Is there a bond in the 12oπ state of OH⁸⁺?

An electron in ℝ³ has H = −½Δ − 8/r_A − 1/r_B in atomic units, with A and B fixed R apart. In ξ = (r_A+r_B)/R and η = (r_B−r_A)/R, the level that becomes 12o in the united atom, 12oπ, has axial angular momentum m = 1, no node in ξ and 10 nodes in η. With its energy E(R), does W = E + 8/R have a well, or dip under its limit at infinite R?

Bounds are rounded outwards (lower ones down, upper ones up), with the well's depth rounded down and distances after "good to" up. The percentage comes from the printed numbers.

The levels 2pπ, 3dπ, … differ only in η nodes and never cross. At large R the first 10 go to A's n = 2 to 11, so 12oπ ends at −2/9 on A, with n = 12 and parabolic numbers n₁ = 0, n₂ = 10. There W ≈ −2/9 + 7/R − 45/(2R²) − 4113/(8R³) (uncertified), which repels at long range through the charges 1 and 7 of the fragments.

With E = −2p²/R², 2r_Ar_B(H−E) is the sum of X = −∂(ξ²−1)∂ + 1/(ξ²−1) + p²(ξ²−1) − 9Rξ on ξ > 1 and Y = −∂(1−η²)∂ + 1/(1−η²) + p²(1−η²) − 7Rη on |η| < 1. X's lowest eigenvalue α and Y's eleventh β grow with p and cancel at the level, so 12oπ lies above a trial energy exactly when α + β > 0 there. On Laguerre and Legendre series, X and Y are diagonal plus a sum of squares. Dropping the squares beyond a cut gives exact floors under α and β, and zeroing the coefficients beyond it gives ceilings.
An uncertified scan of the curve suggests three distances, and their energies the trial value W = −0.1253, where p² = 4R + 0.06265R²:
R = 40, p² ≈ 260.24: α ≥ −320 and β ≥ 329, so α + β ≥ 9.
R = 50, p² ≈ 356.63: α ≤ −400.08 and β ≤ 400.03, so α + β ≤ −0.05.
R = 60, p² ≈ 465.54: α ≥ −480.36 and β ≥ 480.42, so α + β ≥ 0.06.
So W is under −0.1253 at 50 but above it at 40 and 60, and has a minimum between. Shorter cuts at N Laguerre and L Legendre terms show how many that takes:
N | L | W(40) ≥ | W(50) ≤ | W(60) ≥ | well? | time
2 | 18 | −0.43559 | −0.07991 | −1.63269 | undecided | 9 ms
2 | 20 | −0.23008 | −0.09285 | −1.02919 | undecided | 9 ms
2 | 23 | −0.17440 | −0.11475 | −0.50599 | undecided | 10 ms
2 | 26 | −0.14413 | −0.12480 | −0.28946 | undecided | 10 ms
3 | 29 | −0.11322 | −0.12543 | −0.12580 | undecided | 10 ms
4 | 29 | −0.11233 | −0.12545 | −0.12518 | yes | 10 ms

Closer triples narrow it. W(46) is at least 0.0031 under W(44) and 8.2×10⁻⁵ under W(48). W(46.2) is at least 3.4×10⁻⁶ under W(46) and 3.2×10⁻⁶ under W(46.4). W(46.18) is at least 4.0×10⁻⁸ under W(46.16) and 2.7×10⁻⁸ under W(46.2). So a minimum lies within 0.02 of 46.18, where W ≤ −0.125652.

Here are more enclosures along 12oπ. The kinetic energy T, and W's slope, which the virial theorem gives as −(W+T)/R from unrounded values, are uncertified.
R | E | W + 2/9 | T | slope
28 | [−0.3375, −0.3374] | [0.1704, 0.1706] | 0.335 | −0.010
37 | [−0.3200, −0.3199] | [0.1184, 0.1186] | 0.220 | −0.0031
46 | [−0.29957, −0.29956] | [0.09656, 0.09658] | 0.128 | −4.2×10⁻⁵
58 | [−0.26314, −0.26313] | [0.09701, 0.09703] | 0.124 | 2.0×10⁻⁵
66.7 | [−0.24504, −0.24503] | [0.09712, 0.09714] | 0.125 | 4.4×10⁻⁶
74 | [−0.24174, −0.24173] | [0.08859, 0.08861] | 0.213 | −0.0011
120 | [−0.2325, −0.2324] | [0.0563, 0.0565] | 0.220 | −0.00045

To cover the gaps between these points, note that the product RE falls as R grows, with slope −T. So a floor under E at R keeps W ≥ −0.1261 inwards as far as (RE + 8)/(−0.1261):
E(66.7) ≥ −0.2451 gives RW ≥ −8.34817, good to 66.21.
E(66.21) ≥ −0.246 gives RW ≥ −8.28766, good to 65.73.
E(65.73) ≥ −0.24682 gives RW ≥ −8.2234786, good to 65.22.
E(65.22) ≥ −0.24777 gives RW ≥ −8.1595594, good to 64.71.
E(64.71) ≥ −0.24875 gives RW ≥ −8.0966125, good to 64.21.
E(64.21) ≥ −0.24971 gives RW ≥ −8.0338791, good to 63.72.
E(63.72) ≥ −0.25068 gives RW ≥ −7.9733296, good to 63.24.
E(63.24) ≥ −0.25164 gives RW ≥ −7.9137136, good to 62.76.
E(62.76) ≥ −0.25261 gives RW ≥ −7.8538036, good to 62.29.
E(62.29) ≥ −0.25358 gives RW ≥ −7.7954982, good to 61.82.
In all, 77 steps reach 0, the shortest 0.16 long at R = 46.6. W ≥ −0.12575 takes 167 steps (2.4 s). W ≥ −0.125665 takes 380 steps (6.0 s).

So the least W for R ≤ 66.7 is in [−0.125665, −0.125652], a gap of 2.3% of the depth 0.000557 that comes next. Leaving the well outwards costs at least 0.000557 hartree, as W(66.7) ≥ −0.125095. Its bottom is at least 0.096 above −2/9, so this well is only metastable.